How small can the mendelevium atom be?

The mendelevium atom has 101 electrons and a fixed nucleus, with H = Σᵢ(−½∇ᵢ² − 101/rᵢ) + W (continuum, nonrelativistic, atomic units), where W sums 1/rᵢⱼ over 5050 pairs. What do bounds on energies prove about ⟨Σrᵢ⟩, ⟨Σrᵢ²⟩ and ⟨Σ1/rᵢ²⟩ in an exact ground state, of energy E?

Bounds are rounded outwards (lower ones down, upper ones up), as are the two percentages that pin ⟨Σ1/rᵢ²⟩. The gap and percentages come from the printed numbers.

The Hartree–Fock determinant [Rn] 5f¹⁴ 7s ²S gives E ≤ −32031. So for an observable A and any number t, a lower bound L on H + tA gives, in the ground state, t⟨A⟩ ≥ L − E ≥ L + 32031. Smearing the 101 electrons to Gaussians of width s lowers their repulsion, and their difference from a screening charge (charges q shaped like exp(−r²/a²)) has a positive Coulomb energy. Dropping that square gives Onsager's inequality W ≥ Σᵢu(rᵢ) − D, with u(r) = maxₛ[Σq erf(r/√(a² + s²))/r − 1/(√(2π)s)] and D = ΣΣqq′/√(π(a² + a′²)). That leaves independent electrons, whose lowest levels we add up. At t = 0, (q, a) = (3.8, 0.021), (15.9, 0.078), (38.8, 0.24), (40, 0.78) gives D ≤ 12462.38 (the unrounded sum of self-energies near 274, 1293, 2502, 818 and cross terms near 844, 691, 220, 2758, 915, 2146). At a few radii, with one term for each Gaussian and the smeared electron's self-energy last, adding the terms as rounded:

r | best s | u(r) | screened charge 101 − ru
0.01 | 0.011 | 171 + 227 + 182 + 58 − 36 = 602 | 95.0
0.03 | 0.016 | 113 + 215 + 181 + 58 − 25 = 542 | 84.7
0.1 | 0.034 | 38.0 + 143.7 + 170.9 + 57.5 − 11.7 = 398.4 | 61.2
0.3 | 0.081 | 12.7 + 53.0 + 117.2 + 54.9 − 4.9 = 232.9 | 31.1
1 | 0.28 | 3.80 + 15.90 + 38.80 + 36.48 − 1.42 = 93.56 | 7.4
3 | 1.2 | 1.27 + 5.30 + 12.93 + 13.29 − 0.33 = 32.46 | 3.6
10 | 4.2 | 0.380 + 1.589 + 3.877 + 3.996 − 0.095 = 9.747 | 3.5

Lower bounds on the filled levels of −½∇² − 101/r + u are 1s² −4514.41, 2s² −802.94, 2p⁶ −781.30, 3s² −210.40, 3p⁶ −199.10, 3d¹⁰ −177.42, 4s² −55.98, 4p⁶ −50.51, 4d¹⁰ −40.10, 4f¹⁴ −25.59, 5s² −12.53, 5p⁶ −10.24, 5d¹⁰ −6.10, 6s² −2.06, 6p⁶ −1.50, 5f¹⁴ −1.15, 6d −0.79, so E ≥ −20063.89 − 12462.38 ≥ −32527. That gap, 496 or 1.5% of the upper bound's size, gets divided by t, so t can't be small, while a large t distorts the atom.

The virial theorem puts the kinetic energy at T ≤ 32527. Hardy's inequality gives ⟨Σ1/rᵢ²⟩ ≤ 8T ≤ 260216. Filling oscillator shells, 2 × 1.5 + 6 × 2.5 + 12 × 3.5 + 20 × 4.5 + 30 × 5.5 + 31 × 6.5 = 516.5, gives ⟨Σrᵢ²⟩ ≥ 516.5²/2T ≥ 4.1. Filling hydrogenic ones gives ⟨Σ1/rᵢ⟩ ≤ 2√((2/2 + 8/8 + 18/18 + 32/32 + 41/50)T) ≤ 792, so ⟨Σrᵢ⟩ ≥ 101²/792 ≥ 12.8. Adding tA to the one-electron potential, and refitting the screening, gives, around the best t:

A | t | L | ⟨A⟩
Σ1/rᵢ² | −0.02 | −33725 | ≤ 84700
Σ1/rᵢ² | −0.05 | −36061 | ≤ 80600
Σ1/rᵢ² | −0.1 | −43693 | ≤ 116620
Σ1/rᵢ² | 0.03 | −31062 | ≥ 32300
Σ1/rᵢ² | 0.07 | −29514 | ≥ 35957
Σ1/rᵢ² | 0.15 | −27226 | ≥ 32033
Σrᵢ | 50 | −30456 | ≥ 31.5
Σrᵢ | 100 | −28741 | ≥ 32.9
Σrᵢ | 200 | −25665 | ≥ 31.8
Σrᵢ² | 50 | −31319 | ≥ 14.2
Σrᵢ² | 100 | −30512 | ≥ 15.1
Σrᵢ² | 200 | −29192 | ≥ 14.1

With the term 100r², (q, a) = (2.2, 0.016), (9.5, 0.053), (25.6, 0.15), (63.6, 0.4) gives D ≤ 15534.07 and, per electron, the lower bounds 1s² −4467.69, 2s² −756.67, 2p⁶ −735.02, 3s² −165.12, 3p⁶ −153.83, 3d¹⁰ −132.01, 4s² −11.33, 4p⁶ −5.86, 4d¹⁰ 4.57, 4f¹⁴ 19.12, 5s² 42.62, 5p⁶ 45.35, 5d¹⁰ 50.32, 5f¹⁴ 56.47, 5g⁹ 60.84, so H + tA ≥ −14977.92 − 15534.07 ≥ −30512. Hence ⟨Σrᵢ²⟩ ≥ (−30512 + 32031)/100 ≥ 15.1. Compared with t = 0, this filling has 9 more in 5g, with 2 fewer in 6s, 6 fewer in 6p and 1 fewer in 6d.

With the term 100r, (q, a) = (2.5, 0.017), (9.4, 0.055), (27.2, 0.15), (62, 0.41) gives D ≤ 15644.91 and, per electron, the lower bounds 1s² −4460.50, 2s² −746.67, 2p⁶ −725.63, 3s² −150.32, 3p⁶ −139.40, 3d¹⁰ −118.51, 4s² 9.20, 4p⁶ 14.53, 4d¹⁰ 24.60, 4f¹⁴ 38.47, 5s² 64.73, 5p⁶ 67.36, 5d¹⁰ 72.18, 5f¹⁴ 78.28, 5g⁹ 83.67, so H + tA ≥ −13095.73 − 15644.91 ≥ −28741. Hence ⟨Σrᵢ⟩ ≥ (−28741 + 32031)/100 ≥ 32.9.

The term −0.05/r² lowers the effective l of s states to √(¼ − 0.1) − ½ = −0.11. Then (q, a) = (3.5, 0.018), (15.1, 0.072), (39.1, 0.23), (40.7, 0.77) gives D ≤ 12621.90 and, per electron, the lower bounds 1s² −5866.09, 2s² −940.45, 2p⁶ −814.80, 3s² −241.73, 3p⁶ −206.40, 3d¹⁰ −180.55, 4s² −64.79, 4p⁶ −52.53, 4d¹⁰ −40.92, 4f¹⁴ −25.89, 5s² −15.11, 5p⁶ −10.87, 5d¹⁰ −6.38, 6s² −2.50, 6p⁶ −1.62, 5f¹⁴ −1.27, 7s −0.87, so H + tA ≥ −23438.27 − 12621.90 ≥ −36061. Hence ⟨Σ1/rᵢ²⟩ ≤ (−36061 + 32031)/(−0.05) ≤ 80600.

For comparison, per electron in the determinant's (not canonical) orbitals:

subshell | ⟨1/r²⟩ | ⟨r⟩ | ⟨r²⟩
1s | 20212 | 0.0150 | 0.000301
2s | 2311 | 0.0624 | 0.00455
2p | 772 | 0.0525 | 0.00333
3s | 551 | 0.154 | 0.0270
3p | 185 | 0.146 | 0.0245
3d | 109 | 0.126 | 0.0184
4s | 156 | 0.323 | 0.117
4p | 52.3 | 0.321 | 0.116
4d | 29.8 | 0.314 | 0.113
4f | 18.9 | 0.295 | 0.100
5s | 42.5 | 0.653 | 0.475
5p | 13.9 | 0.676 | 0.512
5d | 7.05 | 0.740 | 0.622
5f | 2.90 | 1.01 | 1.25
6s | 6.55 | 1.57 | 2.75
6p | 1.84 | 1.79 | 3.65
7s | 0.274 | 5.79 | 38.1
sum over all 101 | 54472 | 59.3 | 97.1

So ⟨Σ1/rᵢ²⟩, of which 1s supplies 74%, is pinned between 66% and 148% of the determinant's value. The bound on ⟨Σrᵢ⟩ reaches 55% (from T alone, 22%), and that on ⟨Σrᵢ²⟩, of which 7s supplies 39%, reaches 16% (from T alone, 4.2%). Neither gets an upper bound, since for t < 0 the energy is unbounded below.